Is there a bond in the 1sσg state of He₂³⁺?

An electron in ℝ³ has H = −½Δ − 2/r_A − 2/r_B in atomic units, with A and B fixed R apart. In ξ = (r_A+r_B)/R and η = (r_B−r_A)/R, the level that becomes 1s in the united atom, 1sσg, has axial angular momentum m = 0, no node in ξ and no node in η. With its energy E(R), does W = E + 4/R have a well, or dip under its limit at infinite R?

Bounds are rounded outwards (lower ones down, upper ones up), with R²E rounded down, distances after "good to" up and chords' coefficients to the nearest. The percentage and the limit on t come from the printed numbers, and are rounded down.

At large R, 1sσg becomes the symmetric pair of n = 1 parabolic states with n₁ = 0, n₂ = 0, at −2. There W ≈ −2 + 2/R (uncertified), which repels at long range through the charges 2 and 1 of the fragments.

With E = −2p²/R², 2r_Ar_B(H−E) is the sum of X = −∂(ξ²−1)∂ + p²(ξ²−1) − 4Rξ on ξ > 1 and Y = −∂(1−η²)∂ + p²(1−η²) on |η| < 1. X's lowest eigenvalue α and Y's lowest β grow with p and cancel at the level, so 1sσg lies above a trial energy exactly when α + β > 0 there. On Laguerre and Legendre series, X and Y are diagonal plus a sum of squares. Dropping the squares beyond a cut gives exact floors under α and β, and zeroing the coefficients beyond it gives ceilings. At R = 1.45, cuts at N Laguerre and L Legendre terms of the right parity give:
N | L | W ≥ | W ≤ | above −2?
2 | 2 | −1.01 | −0.94 | yes
2 | 3 | −0.95 | −0.94 | yes

By the virial theorem the product RE falls as R grows, with slope −⟨−½Δ⟩. So a floor under E at R keeps W ≥ −2 inwards as far as (RE + 4)/(−2). From R = 12:
E(12) ≥ −2.17, so RW ≥ 12×(−2.17) + 4 = −22.04, good to 11.02.
E(11.02) ≥ −2.19, so RW ≥ 11.02×(−2.19) + 4 = −20.1338, good to 10.07.
E(10.07) ≥ −2.2, so RW ≥ 10.07×(−2.2) + 4 = −18.154, good to 9.08.
E(9.08) ≥ −2.23, so RW ≥ 9.08×(−2.23) + 4 = −16.2484, good to 8.13.
E(8.13) ≥ −2.25, so RW ≥ 8.13×(−2.25) + 4 = −14.2925, good to 7.15.
E(7.15) ≥ −2.28, so RW ≥ 7.15×(−2.28) + 4 = −12.302, good to 6.16.
E(6.16) ≥ −2.33, so RW ≥ 6.16×(−2.33) + 4 = −10.3528, good to 5.18.
E(5.18) ≥ −2.39, so RW ≥ 5.18×(−2.39) + 4 = −8.3802, good to 4.2.
E(4.2) ≥ −2.49, so RW ≥ 4.2×(−2.49) + 4 = −6.458, good to 3.23.
E(3.23) ≥ −2.66, so RW ≥ 3.23×(−2.66) + 4 = −4.5918, good to 2.3.
E(2.3) ≥ −3, so RW ≥ 2.3×(−3) + 4 = −2.9, good to 1.45.
E(1.45) ≥ −3.71, so RW ≥ 1.45×(−3.71) + 4 = −1.3795, good to 0.69.
E(0.69) ≥ −5.17, so RW ≥ 0.69×(−5.17) + 4 = 0.4327, which isn't negative.
These 13 steps (70 ms) prove W ≥ −2 for all R ≤ 12. They exclude neither a well above −2 nor one beyond 12. The 2/R alone would allow steps of 2/2 ≈ 1; the first is 0.98, and the shortest but the last 0.76.

As the lowest level of its symmetry, 1sσg also has a concave R²E, since in lengths scaled by R it is the minimum of expectation values that are linear in R. So its chords are floors, and 6 of them (with coefficients shown rounded) do the same work:
0 to 0.5: R²E from 0 to −1.452, so W ≥ 1.096/R ≥ 2.192
0.5 to 1: R²E from −1.452 to −4.42, so W ≥ 1.516/R² − 1.936/R ≥ −0.420
1 to 2: R²E from −4.42 to −12.74, so W ≥ 3.9/R² − 4.32/R ≥ −1.197
2 to 5: R²E from −12.74 to −60.06, so W ≥ 18.8067/R² − 11.7733/R ≥ −1.843
5 to 8: R²E from −60.06 to −144.01, so W ≥ 79.8567/R² − 23.9833/R ≥ −1.801
8 to 12: R²E from −144.01 to −312.01, so W ≥ 191.99/R² − 38/R ≥ −1.881

At R = 1.45, E ≤ −3.703 lies at least 1.7 under −2, which is at least 61.6% of the repulsion 4/1.45. Multiplying both charges by t and dividing R by t multiplies E by t² and the repulsion by t³, so 1sσg would dip under its limit for t < 0.616.